Five strictly correlated electrons in a row of two model atoms

On a continuous line, the density ρ is a sum of normalized peaks, with weights 1.5 for exp(−3|x|) and 3.5 for exp(−3|x − 6|). Pairs at distance d repel with w = 1/d. V is the least mean repulsion of any plan, a joint distribution of the five positions with density ρ.

Bounds on the repulsion are rounded outwards (lower ones down, upper ones up), but the terms of a sum to the nearest. Gaps come from the printed numbers.

Let N(x) be the mean number to the left of x. For falling, convex w, Seidl's plan is optimal (Colombo, De Pascale and Di Marino): draw t uniformly from (0, 1), and put the electrons where N(x) = t, t + 1, t + 2, t + 3 and t + 4. It keeps the count in every interval as steady as whole numbers allow. Here the electrons' territories meet at x = 0.14, 5.58, 5.95 and 6.19.

To bound its energy, cut t into K equal slices. Since w is convex, a pair's mean repulsion in a slice is at least w at its mean distance (Jensen), and at most the chord of w there, drawn across all distances that the positions' ranges allow (w at the least, if they are unbounded). For K = 5, with the chords from unrounded positions:
t | ranges of the positions | mean positions | repulsion ≥ | ≤
0 to 0.2 | −∞ to −0.44, 0.14 to 0.31, 5.58 to 5.69, 5.95 to 5.99, 6.19 to 6.26 | −0.7739, 0.2131, 5.6416, 5.9699, 6.2223 | 1.013 + 0.156 + 0.148 + 0.143 + 0.184 + 0.174 + 0.166 + 3.046 + 1.722 + 3.962 ≥ 10.71 | 11.91
0.2 to 0.4 | −0.44 to −0.21, 0.31 to 0.67, 5.69 to 5.78, 5.99 to 6.03, 6.26 to 6.36 | −0.3118, 0.4557, 5.7382, 6.0098, 6.3066 | 1.303 + 0.165 + 0.158 + 0.151 + 0.189 + 0.180 + 0.171 + 3.682 + 1.759 + 3.369 ≥ 11.12 | 11.76
0.4 to 0.6 | −0.21 to −0.07, 0.67 to 5.05, 5.78 to 5.85, 6.03 to 6.07, 6.36 to 6.49 | −0.1374, 2.8588, 5.8129, 6.0516, 6.4198 | 0.334 + 0.168 + 0.162 + 0.153 + 0.339 + 0.313 + 0.281 + 4.189 + 1.648 + 2.716 ≥ 10.30 | 12.11
0.6 to 0.8 | −0.07 to 0.02, 5.05 to 5.41, 5.85 to 5.90, 6.07 to 6.13, 6.49 to 6.72 | −0.0240, 5.2619, 5.8738, 6.0994, 6.5943 | 0.189 + 0.170 + 0.163 + 0.151 + 1.634 + 1.194 + 0.751 + 4.433 + 1.388 + 2.021 ≥ 12.09 | 12.88
0.8 to 1 | 0.02 to 0.14, 5.41 to 5.58, 5.90 to 5.95, 6.13 to 6.19, 6.72 to ∞ | 0.076, 5.504, 5.925, 6.155, 7.056 | 0.184 + 0.171 + 0.165 + 0.143 + 2.375 + 1.536 + 0.644 + 4.348 + 0.884 + 1.110 ≥ 11.56 | 13.44

Averaging over the slices, with the last upper bound standing for V in gap/V:
K | V ≥ | V ≤ | gap/V | time
1 | 9.1 | no bound | – | 0.01 s
2 | 10.9 | 18.6 | 68% | 0.01 s
5 | 11.156 | 12.420 | 11% | 0.02 s
20 | 11.372 | 11.479 | 0.94% | 0.09 s
100 | 11.3853 | 11.3933 | 0.070% | 0.4 s
500 | 11.38642 | 11.38717 | 0.0066% | 2 s

The dual certificate is the Kantorovich potential u, whose slope at x is the leftward force from the other electrons when one is at x. With u(−∞) = 0, uncertified and from unrounded positions:
x | ρ | N(x) | the others | u′ | u
−1 | 0.11 | 0.037 | 0.2, 5.6, 6.0, 6.2 | 0.80 | 1.31
−0.5 | 0.50 | 0.167 | 0.3, 5.7, 6.0, 6.2 | 1.75 | 1.92
0 | 2.2 | 0.750 | 5.4, 5.9, 6.1, 6.6 | 0.11 | 2.53
0.5 | 0.50 | 1.333 | −0.3, 5.8, 6.0, 6.3 | −1.58 | 2.01
1 | 0.11 | 1.463 | −0.2, 5.8, 6.0, 6.4 | −0.62 | 1.49
1.5 | 0.025 | 1.492 | −0.1, 5.8, 6.0, 6.4 | −0.23 | 1.29
2 | 0.0056 | 1.498 | −0.1, 5.8, 6.1, 6.4 | −0.04 | 1.23
2.5 | 0.0014 | 1.500 | −0.1, 5.8, 6.1, 6.4 | 0.09 | 1.24
3 | 0.00093 | 1.500 | −0.1, 5.8, 6.1, 6.4 | 0.22 | 1.32
3.5 | 0.0030 | 1.501 | −0.1, 5.8, 6.1, 6.4 | 0.38 | 1.47
4 | 0.013 | 1.504 | −0.1, 5.8, 6.1, 6.4 | 0.65 | 1.72
4.5 | 0.058 | 1.519 | −0.1, 5.8, 6.1, 6.4 | 1.21 | 2.17
5 | 0.26 | 1.587 | −0.1, 5.8, 6.1, 6.5 | 2.70 | 3.07
5.5 | 1.2 | 1.890 | 0.1, 5.9, 6.2, 6.9 | 8.39 | 5.51
6 | 5.2 | 3.250 | −0.4, 0.4, 5.7, 6.3 | −0.06 | 12.35
6.5 | 1.2 | 4.610 | −0.1, 5.1, 5.8, 6.1 | −8.45 | 5.46
7 | 0.26 | 4.913 | 0.1, 5.5, 5.9, 6.2 | −2.76 | 3.00
7.5 | 0.058 | 4.981 | 0.1, 5.6, 5.9, 6.2 | −1.27 | 2.06

Moving the peaks, with their shapes fixed (K = 200):
centres | V ≥ | V ≤
0, 3 | 12.2886 | 12.2911
0, 4.5 | 11.6760 | 11.6786
0, 9 | 11.1024 | 11.1055
0, 12 | 10.9621 | 10.9654